The one-dimensional soft-Coulomb model of [He–He–H]⁺

Four electrons on a continuous line repel by w(r) = 1/√(r² + 0.5625), in atomic units. Fixed nuclei of charges 2, 2 and 1 at x = −4, 0 and 4 attract each with v(x) = −2/√((x + 4)² + 0.5625) − 2/√(x² + 0.5625) − 1/√((x − 4)² + 0.5625). E is the lowest singlet. Nuclear repulsion is not included.

Bounds, including those on v, orbital energies and Onsager's cost, are rounded outwards (lower ones down, upper ones up). Gaps and the percentage recovered come from the printed numbers.

Cutting the line at ±12 with Neumann conditions can only lower E, and v ≥ −0.478 outside. With one, two, three or four electrons out there, their repulsion dropped and the rest bounded as below, the energy is at least −6.430 − 0.478 = −6.908, −4.940 − 2 × 0.478 = −5.896, −2.672 − 3 × 0.478 = −4.106 or −4 × 0.478 = −1.912. So a lower bound for |x| < 12 holds on the whole line, up to −6.908.

At the nuclei, v(−4) = −8/3 − 2/√16.5625 − 1/√64.5625 = −3.283, v(0) = −2/√16.5625 − 8/3 − 1/√16.5625 = −3.404 and v(4) = −2/√64.5625 − 2/√16.5625 − 4/3 = −2.074. Inside the cuts, orbitals 1 to 6 have energies of at least −2.672, −2.538, −1.803, −1.633, −1.384, −1.074. Dropping w gives E ≥ −2 × 2.672 − 2 × 2.538 = −10.420.

Onsager: w is positive definite, so the four electrons with countercharges 1.4, 1.4 and 0.5 at −4, 0 and 4 have energy ≥ 0, self-terms included. In place of their repulsion, v becomes −0.6/√((x + 4)² + 0.5625) − 0.6/√(x² + 0.5625) − 0.5/√((x − 4)² + 0.5625), at a cost of ½(4 + 1.4² + 1.4² + 0.5²)w(0) + 2.66w(4) + 0.7w(8) ≤ 6.188. The new levels inside the cuts give E ≥ −2 × 0.779 − 2 × 0.662 − 6.188 = −9.070, recovering 46% of w's effect (about 2.91).

A preliminary trial state gives E ≤ −7.49. Bazley's inequality w ≥ P[P(w + c)⁻¹P]⁻¹P − c holds for any projection P and shift c > 0. If P keeps the orbital products with energy under the cutoff −7.49 + 6c, all others stay at or above −7.49, and a finite matrix gives the bound. Projected singly, the pairs in the orbitals (1,1,2,2), even or odd under exchange, would trade means for harmonic means:
pair | number | ⟨w⟩ | 1/⟨1/(w + 0.02)⟩ − 0.02
(1,1) even | 1 | 0.890 | 0.709
(1,2) odd | 3 | 0.355 − 0.073 ≈ 0.282 | 0.260
(1,2) even | 1 | 0.355 + 0.073 ≈ 0.428 | 0.308
(2,2) even | 1 | 0.889 | 0.674
First order is about −10.420 + 0.890 + 3 × 0.282 + 0.428 + 0.889 ≈ −7.367. The cutoff −7.37 keeps 103 singlets and gives −7.549. The best trial state's main configurations in the first eight orbitals have these uncertified weights.
orbitals | energy | in that matrix's lowest state | in the best trial state
(1,1,2,2) | −2 × 2.672 − 2 × 2.538 = −10.420 | 0.7648 | 0.7304
(1,2,2,4) | −2.672 − 2 × 2.538 − 1.633 = −9.381 | 0.0759 | 0.0886
(1,2,2,3) | −2.672 − 2 × 2.538 − 1.803 = −9.551 | 0.0822 | 0.0840
(1,1,2,4) | −2 × 2.672 − 2.538 − 1.633 = −9.515 | 0.0483 | 0.0562
(1,1,2,6) | −2 × 2.672 − 2.538 − 1.074 = −8.956 | 0.0069 | 0.0081
(1,1,2,3) | −2 × 2.672 − 2.538 − 1.803 = −9.685 | 0.0028 | 0.0048
(1,1,2,5) | −2 × 2.672 − 2.538 − 1.384 = −9.266 | 0.0035 | 0.0026
all others | – | 0.0156 | 0.0253

Rayleigh–Ritz with walls at ±12 gives upper bounds, and gaps are relative to w's effect, 2.91.
c | cutoff | Neumann states | lower | upper | gap | time
0.02 | −7.37 | 103 | −7.549 | −7.498 | 1.8% | 0.13 s
0.15 | −6.59 | 251 | −7.529 | −7.503 | 0.89% | 0.21 s
0.3 | −5.69 | 608 | −7.519 | −7.505 | 0.48% | 0.99 s
0.5 | −4.49 | 1584 | −7.5134 | −7.5067 | 0.23% | 3.2 s
With fewer states, Neumann cuts at ±6 give −7.576 inside but only −7.816 outside, and walls there give −7.443. Neumann cuts at ±8 give −7.525 inside and −7.251 outside, and walls there give −7.503. Altogether −7.5134 ≤ E ≤ −7.5067.

Moving the three nuclei gives:
spacings | nuclear repulsion | that plus E
3, 3 | 6w(3) + 2w(6) = 2.2710 | [−5.876, −5.863]
3.5, 3.5 | 6w(3.5) + 2w(7) = 1.9603 | [−5.828, −5.815]
4, 4 | 6w(4) + 2w(8) = 1.72322 | [−5.7902, −5.7834]
4.5, 4.5 | 6w(4.5) + 2w(9) = 1.5366 | [−5.784, −5.761]
5.5, 5.5 | 6w(5.5) + 2w(11) = 1.2623 | [−5.770, −5.744]